Bounds on the spin states of a square-planar d⁴ complex

The cluster has seven orbitals and eight electrons, with model parameters in eV:
- ion A: orbitals xz, yz, xy, z² and x²−y² at ε = −3, with x²−y² raised by 2; U = 3, J = 0.5
- ligand L: orbitals z² and x²−y² at ε = 0; no interaction
Each atom has Σ εᵢnᵢ + U Σ nᵢ↑nᵢ↓, plus Kanamori's (U − 5J/2)nᵢnⱼ − 2J Sᵢ·Sⱼ + J(c†ᵢ↑c†ᵢ↓cⱼ↓cⱼ↑ + h.c.) for each pair of its orbitals. The hopping −t Σσ (c†ᵢσ cⱼσ + h.c.) has t = 0.6 for A(z²)–L(z²); t = 1.02 for A(x²−y²)–L(x²−y²). Ligand orbitals are named after the d orbitals whose symmetry they share.

E(S) is this finite model's lowest energy with total spin S, measured from −3 eV, the rounded minimum without hopping. Which spin is lowest, and how much of the Hilbert space does a proof need?

Bounds are rounded outwards (lower ones down, upper ones up, after a tiny safety margin that can shift even round values). Unless stated otherwise, differences and percentages come from the printed numbers, and those marked ≤ are rounded up.

Write n(s) for an atom with n electrons and spin s. The atomic multiplets used below are
- A: 4(2) at −3; 4(1) at −1 and −0.137; 4(0) at 0 and 0.863; 5(5/2) at 2; 5(3/2) at 2.938 and 4.5; 5(1/2) at 4.438 and 6; 6(2) at 10 and 12; 6(1) at 12 and 14
- L: 0 for any filling

Sort the states of spin S into classes by the multiplet on each atom. If a state's parts have lengths xₖ, then ⟨H⟩ ≥ Σ fₖxₖ² − 2Σ τₖₗxₖxₗ, where fₖ is class k's atomic energy and τₖₗ, for l < k, is the norm of the hopping between two classes. So this comparison matrix's lowest eigenvalue bounds E(S) from below. H also conserves the parity of the electron count in each of {A(z²), L(z²)}, {A(x²−y²), L(x²−y²)}, A(xz), A(yz) and A(xy), so each parity sector can have its own matrix, and E(S) is at least the least of their bounds. Numerically a lowest state lies in (even, even, even, even, even) for S = 0, (even, even, even, odd, odd) for S = 1 and (odd, even, odd, odd, odd) for S = 2. There the matrix has 28 classes for S = 0, 23 classes for S = 1 and 10 classes for S = 2, of which the table lists the main ones.

class | A L | f | τ to earlier rows, S = 0 | τ to earlier rows, S = 1 | τ to earlier rows, S = 2 | x² at the bound, S = 2 | true weight
1 | 4(2) 4(0) | 0 | no such state | no such state | – | 0.933 | 0.934
2 | 4(1) 4(0) | 2 | no such state | – | no such state | – | –
3 | 4(1) 4(0) | 2.863 | no such state | – | no such state | – | –
4 | 4(0) 4(0) | 3 | – | no such state | no such state | – | –
5 | 4(0) 4(0) | 3.863 | – | no such state | no such state | – | –
6 | 5(5/2) 3(1/2) | 5 | no such state | no such state | 1.12 to 1 | 0.043 | 0.043
7 | 5(3/2) 3(1/2) | 5.938 | no such state | 0.486 to 2, 0.493 to 3 | 0.596 to 1 | 0.009 | 0.009
8 | 5(1/2) 3(1/2) | 7.438 | 0.596 to 4, 0.604 to 5 | 0.344 to 2, 0.349 to 3 | no such state | – | –
9 | 5(3/2) 3(1/2) | 7.5 | no such state | 1.18 to 2 | 0.912 to 1 | 0.014 | 0.013
10 | 5(1/2) 3(1/2) | 9 | 1.44 to 4 | 0.833 to 2 | no such state | – | –
11 | 6(2) 2(1) | 13 | no such state | 1.13 to 7, 0.474 to 9 | 0.379 to 6, 0.877 to 7, 0.465 to 9 | 0.0003 | 0.0002
12 | 6(1) 2(1) | 15 | 1.24 to 8, 0.520 to 10 | 0.506 to 7, 1.01 to 8, 0.212 to 9, 0.424 to 10 | 0.877 to 7, 0.600 to 9 | 0.0001 | 0.0001
13 | 6(2) 2(0) | 15 | no such state | no such state | 1.12 to 6, 0.0733 to 7, 0.912 to 9 | 0.0005 | 0.0005
14 | 6(1) 2(0) | 17 | no such state | 0.0599 to 7, 0.0423 to 8, 1.18 to 9, 0.833 to 10 | no such state | – | –
the rest | … | … | … | … | … | 0.0003 | 0.0002

With their entries unrounded, the whole matrices' lowest eigenvalues are at least 2.5769, 1.5676 and −0.4093. Next, keep all states below a cut in f. Alone they give an upper bound. Keeping their coupling to the rest, whose own block is replaced by floors from its comparison matrix, gives a lower bound. For S = 2 the cuts keep 1, 5, 15, 47 and 101 of 140 states. The last row is a verified diagonalization, and the others took 2.5 s in all.

method | E(0) | E(1) | E(2)
classes by charge alone | ≥ 2.399 | ≥ 1.340 | ≥ −0.467
classes by multiplet | ≥ 2.537 | ≥ 1.432 | ≥ −0.441
classes by multiplet and parity | ≥ 2.576 | ≥ 1.503 | ≥ −0.410
cut at 1 eV | ≥ 2.576 | ≥ 1.503 | [−0.410, 0.001]
cut at 3 eV | ≥ 2.576 | [1.503, 2.001] | [−0.410, 0.001]
cut at 6 eV | [2.576, 3.001] | [1.503, 1.912] | [−0.409, −0.292]
cut at 10 eV | [2.577, 2.598] | [1.561, 1.591] | [−0.409, −0.392]
cut at 16 eV | [2.578, 2.588] | [1.572, 1.581] | [−0.406, −0.405]
all states | [2.5787, 2.5788] | [1.5729, 1.5730] | [−0.4060, −0.4059]

For S = 2 the multiplet bound in the sector shown misses the last row's upper end by 0.0034 eV, or 0.84% of |E(2)|, which measures the gain from hopping. Making the true state's couplings between classes all negative accounts for 17% of the unrounded slack; that part is interference around loops of classes. The ground state is a quintet, as the same diagonalization puts the spins not shown at or above 4.89 eV, and the triplet is 1978.8 to 1979.0 meV higher. Given its upper bound, the rows down to classes by charge alone already exclude the other spins shown.

With every hopping scaled, the bound by multiplet and parity and a numerical eigenvector give these brackets.

factor | E(0) | E(1) | E(2) | width/|E(2)|
0.25 | [2.97331, 2.97332] | [1.9683, 1.9725] | [−0.02626, −0.02624] | ≤0.08%
0.5 | [2.89348, 2.89357] | [1.873, 1.891] | [−0.10446, −0.10423] | 0.22%
1.5 | [2.054, 2.068] | [0.913, 1.057] | [−0.893, −0.878] | 1.7%
2 | [1.323, 1.380] | [0.132, 0.363] | [−1.529, −1.490] | 2.6%